³⁶Cl in the s1/2–d3/2–f7/2 shell model with a contact force

³⁶Cl is modelled as three protons and five neutrons outside an inert ²⁸Si core, in the finite basis of the orbits 1s1/2, 0d3/2 and 0f7/2 at ε = 0, 1.3 and 3.6 MeV. They interact only through the contact force −C b³ δ(r₁ − r₂), for oscillator orbitals of length b, with C = 60 MeV. Bound the ground-state energy E, the lowest of 62,778 levels.

Bounds are rounded outwards (lower ones down, upper ones up). Gaps come from the printed numbers, and each set of other percentages is rounded to sum to 100%, counting any unlisted rest.

Some diagonal elements of the interaction V, in MeV:
d3/2–d3/2, J = 0…3: −2.00, −1.20, −0.40, −1.20
d3/2–f7/2, J = 2…5: −2.69, −0.90, −0.60, −1.14 (T = 0) and 0, −0.30, 0, −0.95 (T = 1)
f7/2–f7/2, J = 0…7: −2.92, −1.53, −0.69, −0.72, −0.34, −0.69, −0.17, −1.19
Between J = 0 pairs in s1/2, d3/2, f7/2, V ≈ [−2.44, −0.84, −1.07; −0.84, −2.00, −2.22; −1.07, −2.22, −2.92].

Average over all determinants of protons (s1/2)² (d3/2)¹, neutrons (s1/2)² (d3/2)³. Pair counts times means of the unrounded V, isospin 0 then 1, are 3·(−2.4405) + 3·(−2.4405) for s1/2–s1/2, 4·(−0.8929) + 12·(−0.2976) for s1/2–d3/2 and 1.875·(−1.2000) + 4.125·(−0.6667) for d3/2–d3/2. With Σε = 5.2, this centroid gives E ≤ −21.58.

H is the sum over 28 pairs of V + (ε₁ + ε₂)/7, whose lowest eigenvalues, with their (J, T), are at least −4.776 (0⁺, 1), −3.044 (1⁺, 0), −1.994 (2⁻, 0) and −1.808 (1⁺, 0). So E ≥ 28·(−4.776) ≥ −133.73. By Yang's bound one pair state holds at most 8·22/(2·28) = 22/7 pairs, so filling the multiplets gives E ≥ (66/7)·(−4.776) + (66/7)·(−3.044) + (64/7)·(−1.994) ≥ −91.97.

Minimizing ⟨H⟩ over two-body density matrices that obey necessary conditions gives a lower bound. Coupled to good angular momentum, the matrix has 47 entries, with ⟨T²⟩ ≥ 2. D, Q and G require ⟨O†O⟩ ≥ 0 for O = aa, a†a† and a†a, and T1 and T2 require ⟨O†O + OO†⟩ ≥ 0 for a†a†a† and a†a†a, in blocks labelled by the rank, parity and isospin of O. Where a row's optimum clearly violates a block not yet imposed, one is named. The last row gives up isospin averaging, to fix exactly Z = 3 valence protons.
conditions | blocks, largest size | E ≥ | gap | violated eigenvalue | time
D | 18, 4 | −133.71 | 4084% | G(1⁺, 0): −3.0 | 20 ms
DQ | 36, 4 | −133.71 | 4084% | G(1⁺, 0): −3.0 | 30 ms
DG | 42, 5 | −30.65 | 238% | Q(1⁺, 0): −0.050 | 30 ms
DQG | 60, 5 | −30.57 | 235% | T2(3/2⁺, 1/2): −0.16 | 50 ms
+T1 | 93, 13 | −30.37 | 228% | T2(3/2⁺, 1/2): −0.13 | 0.1 s
+T2 | 132, 38 | −28.20 | 147% | – | 0.6 s
+sharp Z | 144, 76 | −26.98 | 101% | – | 6 s
From above, Hartree–Fock (0.2 s) gives −21.82 and diagonalization in the better parity sector (31,408 states, 1 s) gives −24.26. So −26.98 ≤ E ≤ −24.26 MeV, with the lower bound from the +sharp Z row, whose own certificate isn't printed. Gaps to that upper bound are shares of 2.68 MeV, the trial state's gain below the centroid.

In the trial state, the DQG certificate's squares make up its gap of 6.31 MeV (G 86%, D 12%, Q 2%). Of its 24 G blocks, these matter most. Listed, from unrounded values, are the lowest eigenvalue at the DQ optimum, the MeV lost if the block is dropped, its squares' value in the trial state, and the main transitions in its leading square.
block | eigenvalue | loss | value | transitions
(1⁺, 0) | −3.00 | 7.4 | 1.30 | 88% f7/2→f7/2, 8% s1/2→s1/2
(1⁺, 1) | −0.67 | 1.8 | 1.07 | 43% f7/2→f7/2, 34% s1/2→s1/2, 15% d3/2→d3/2
(3⁻, 0) | −1.89 | 1.8 | 0.59 | 80% f7/2→s1/2, 8% s1/2→f7/2, 7% f7/2→d3/2
(3⁺, 0) | −2.06 | 0.91 | 0.69 | 100% f7/2→f7/2
(2⁻, 0) | −1.58 | 0.84 | 0.46 | 83% f7/2→d3/2, 17% d3/2→f7/2
(2⁺, 0) | −2.48 | 0.62 | 0.29 | 85% d3/2→s1/2, 13% s1/2→d3/2
(4⁻, 0) | −1.89 | 0.31 | 0.33 | 83% f7/2→d3/2, 16% d3/2→f7/2
(5⁻, 0) | −1.58 | 0.23 | 0.27 | 76% f7/2→d3/2, 24% d3/2→f7/2

The orbits' occupations (uncertified), and the number of pairs in the fullest J = 0 isotriplet, with I the total spin:
optimum | s1/2 | d3/2 | f7/2 | pairs | ⟨I²⟩
DQ | 2.00 | 2.74 | 3.26 | 28.00 | −378.5
DQG | 3.13 | 3.10 | 1.77 | 3.02 | 0.0
+T1 | 3.16 | 3.16 | 1.68 | 3.00 | 0.04
+T2 | 3.72 | 3.14 | 1.15 | 3.00 | 1.5
Hartree–Fock | 3.99 | 4.01 | 0 | 2.99 | 6.6
diagonalization | 3.87 | 3.63 | 0.51 | 2.89 | 6.0

With ⟨H⟩ ≤ −24.26 added, the last rung proves that the lowest state has, on average, 2.08 to 4.00 nucleons in s1/2, 1.60 to 4.85 in d3/2 and 0.13 to 2.86 in f7/2.